Ground state of 4 logarithmic charges on the interval (0, 1) beside 2 fixed charges

4 classical unit charges move on the interval (0, 1), with the pair energy −ln|x − x′|. Each also has the energy U(x) = −ln|x| − ln|x − 1|, from a charge 1 fixed at 0 and a charge 1 fixed at 1. Find the lowest energy E₀, and how close small clusters come to it from below.

Bounds are rounded outwards (lower ones down, upper ones up). Gaps come from the printed bounds.

With the order fixed, every term is convex, so the energy lies above its tangent plane and a stationary point is that sector's minimum. Following Stieltjes, let y = Π(x − x_i). The force on x_i from the other mobile charges is y″/(2y′), and must equal U′ = −1/x − 1/(x − 1). So (x² − x)y″ + (4x − 2)y′ vanishes at all 4 zeros of y, and is a multiple of y. The leading power fixes the factor as 28.

The operator acts as x ↦ 4x − 2, x² ↦ 10x² − 6x, x³ ↦ 18x³ − 12x², x⁴ ↦ 28x⁴ − 20x³. Matching powers from the top, each coefficient is the one before times −2, −2/3, −1/4, −1/14, so y is proportional to the shifted Jacobi polynomial 42x⁴ − 84x³ + 56x² − 14x + 1, with zeros at 0.117, 0.357, 0.643, 0.883.

The energy needs only symmetric functions. The discriminant Π(x_i − x_j)² is 3⁻⁵·7⁻³, while |y(0)| = 2⁻¹·3⁻¹·7⁻¹ and |y(1)| = 2⁻¹·3⁻¹·7⁻¹. So
E₀ = 2 ln 2 + 4.5 ln 3 + 3.5 ln 7,
which lies between 13.140735 and 13.140736.

Cluster bounds, for comparison. Averaging over all subsets of m charges, E is 12/(m(m − 1)) times the mean energy of a subset in the weaker field tU, with t = (m − 1)/3. The same equation gives a subset's minimum. The last column is the gap per pair, relative to the unit coupling.
m | t | polynomial | best positions | minimum | factor | lower bound | gap
2 | 1/3 | 7x² − 7x + 1 | 0.173, 0.827 | 1.72092 | 6 | 10.325 | 47%
3 | 2/3 | 34x³ − 51x² + 21x − 2 | 0.136, 0.5, 0.864 | 6.11790 | 2 | 12.235 | 15%